Forces and potentials from energy bounds for ¹Σ⁺ and ³Σ⁺ in Li₃H⁸⁺ (line, R = 1 bohr)

Two electrons move in the continuum around fixed nuclei: Li(1), Li(2), Li(3) and H lie on a line in that order, with spacing R, where R = 1. In atomic units Ĥ = h₁ + h₂ + 1/r₁₂, with h = −∇²/2 − 3/r_Li(1) − 3/r_Li(2) − 3/r_Li(3) − 1/r_H. Energies omit the nuclear repulsion, 3/1 + 2·9/1 + 3/2 + 9/2 + 3/3 = 28. The point group is C∞v, of whose rotations about the z axis only multiples of 45° are used to sort the states. In each of the sectors ¹Σ⁺ (totally symmetric) and ³Σ⁺, the levels are E₀ ≤ E₁ ≤ …, with each multiplet counted once. What does an enclosure of E₀ prove about the exact state?

Bounds are rounded outwards (lower ones and ρ down, upper ones up), and the factor 2λ + 2c − s is rounded up. Relative widths come from the printed numbers.

Certified lower bounds on the levels of h include −11.317 (1σ), −9.695 (2σ) and −8.421 (3σ). Their sums bound the levels of Ĥ, as the repulsion is positive. Bazley's projection, 1/r₁₂ ≥ (Q r₁₂ Q)⁻¹ with Q spanned by the pairs of 22 orbitals, restores part of it:

sector | some low configurations without repulsion | Bazley's E₀ ≥ | Bazley's E₁ ≥
¹Σ⁺ | (1σ)² −22.634, 1σ 2σ −21.012, 1σ 3σ −19.738 | −21.258 | −19.758
³Σ⁺ | 1σ 2σ −21.012, 1σ 3σ −19.738, 2σ 3σ −18.116 | −20.203 | −18.856

A normalized ψ of K correlated Gaussians has λ = ⟨Ĥ⟩ and r = (Ĥ − λ)ψ. Even with half its kinetic energy, h is certified to stay above −17.3. So with T the electrons' kinetic energy and any s > 0, Ĥ + c ≥ (T + s)/2 for c = 34.6 + s/2. Given ρ ≤ E₁ and μ ≥ ⟨r|(Ĥ + c)⁻¹|r⟩, the weighted Temple inequality bounds λ − E₀ by ε = μ(ρ + c)/(ρ − λ). Where Bazley's bound on E₀ is closer, ε is the distance to that. The part χ of ψ orthogonal to the exact state lies above ρ and has ⟨χ|Ĥ − E₀|χ⟩ ≤ ε, so ‖χ‖² ≤ b = ε/(ρ − λ) and ⟨χ|T|χ⟩ ≤ τ = 2ε + (2λ + 2c − s)b. By hydrogen's inequality ⟨χ|1/r|χ⟩ ≤ ‖χ‖‖∇χ‖, its 1/r₁₂ is at most √(bτ), and its Σ1/r over both electrons twice that. For an operator A ≥ 0, √⟨A⟩ obeys the triangle inequality, so the exact mean lies between the two values (√⟨ψ|A|ψ⟩ ± √⟨χ|A|χ⟩)², once the larger is divided by 1 − b. Each step is rounded outwards, with μ covering the rounding of λ, and each ± has one more unit in its last digit for the rounding of the root before it.

¹Σ⁺ has ρ = −19.758, s = 5 and c = 37.1. Some smaller bases give:

K | λ | μ | ε | b | τ | √(T in ψ) ± √τ | exact T
32 | −21.157 | 0.0299 | 0.101 | 0.0722 | 2.15 | 2.84 ± 1.48 | [1, 21]
64 | −21.1685 | 0.00508 | 0.0625 | 0.0444 | 1.32 | 2.84 ± 1.16 | [2, 17]
128 | −21.17027 | 0.000529 | 0.00650 | 0.00461 | 0.137 | 2.840 ± 0.372 | [6.0, 10.4]

At K = 256 (53 s), λ = −21.170447 and μ = 5.08×10⁻⁵. Rounding up, ε = 0.000624, b = 0.000624/1.412447 = 0.000442, τ = 2·0.000624 + 26.86·0.000442 = 0.0132 and √(bτ) = 0.00242.

A | mean in ψ | its root ± √(bound in χ) | exact mean | relative width
T | 8.0633 | 2.840 ± 0.116 | [7.4, 8.8] | 17%
1/r₁₂ | 1.30026 | 1.1403 ± 0.0493 | [1.19, 1.42] | 18%
Σ1/r_Li(1) | 2.26233 | 1.5041 ± 0.0697 | [2.05, 2.48] | 19%
Σ1/r_Li(2) | 4.57320 | 2.1385 ± 0.0697 | [4.27, 4.88] | 13%
Σ1/r_Li(3) | 2.95065 | 1.7177 ± 0.0697 | [2.71, 3.20] | 17%
Σ1/r_H | 1.17547 | 1.0842 ± 0.0697 | [1.02, 1.34] | 27%

³Σ⁺ has ρ = −18.856, s = 5 and c = 37.1. Some smaller bases give:

K | λ | μ | ε | b | τ | √(T in ψ) ± √τ | exact T
32 | −20.174 | 0.0238 | 0.029 | 0.0221 | 0.696 | 3.062 ± 0.836 | [4, 16]
64 | −20.1835 | 0.00357 | 0.0195 | 0.0147 | 0.463 | 3.064 ± 0.682 | [5.6, 14.3]
128 | −20.18480 | 0.000413 | 0.00568 | 0.00428 | 0.135 | 3.064 ± 0.369 | [7.2, 11.9]

At K = 256 (51 s), λ = −20.184939 and μ = 4.17×10⁻⁵. Rounding up, ε = 0.000573, b = 0.000573/1.328939 = 0.000432, τ = 2·0.000573 + 28.84·0.000432 = 0.0137 and √(bτ) = 0.00244.

A | mean in ψ | its root ± √(bound in χ) | exact mean | relative width
T | 9.3880 | 3.064 ± 0.119 | [8.6, 10.2] | 17%
1/r₁₂ | 0.79560 | 0.8920 ± 0.0495 | [0.70, 0.89] | 24%
Σ1/r_Li(1) | 2.65376 | 1.6290 ± 0.0700 | [2.43, 2.89] | 17%
Σ1/r_Li(2) | 3.55610 | 1.8858 ± 0.0700 | [3.29, 3.83] | 15%
Σ1/r_Li(3) | 3.48118 | 1.8658 ± 0.0700 | [3.22, 3.75] | 15%
Σ1/r_H | 1.29546 | 1.1382 ± 0.0700 | [1.14, 1.47] | 25%

The total energy E is E₀ ∈ [λ − ε, λ] plus the centres' own 28. The virial theorem gives the force on a uniform stretch, −R dE/dR = E + ⟨T⟩:

state | E | E + ⟨T⟩ | dE/dR | the frame tends to
¹Σ⁺ | [6.8289, 6.8296] | [14.2289, 15.6296] | [−15.7, −14.2] | expand
³Σ⁺ | [7.8144, 7.8151] | [16.4144, 18.0151] | [−18.1, −16.4] | expand

The exact means are ordered (with overlapping ones in braces) as follows.
T: {¹Σ⁺, ³Σ⁺}
1/r₁₂: ³Σ⁺ < ¹Σ⁺
Σ1/r_Li(1): {¹Σ⁺, ³Σ⁺}
Σ1/r_Li(2): ³Σ⁺ < ¹Σ⁺
Σ1/r_Li(3): ¹Σ⁺ < ³Σ⁺
Σ1/r_H: {¹Σ⁺, ³Σ⁺}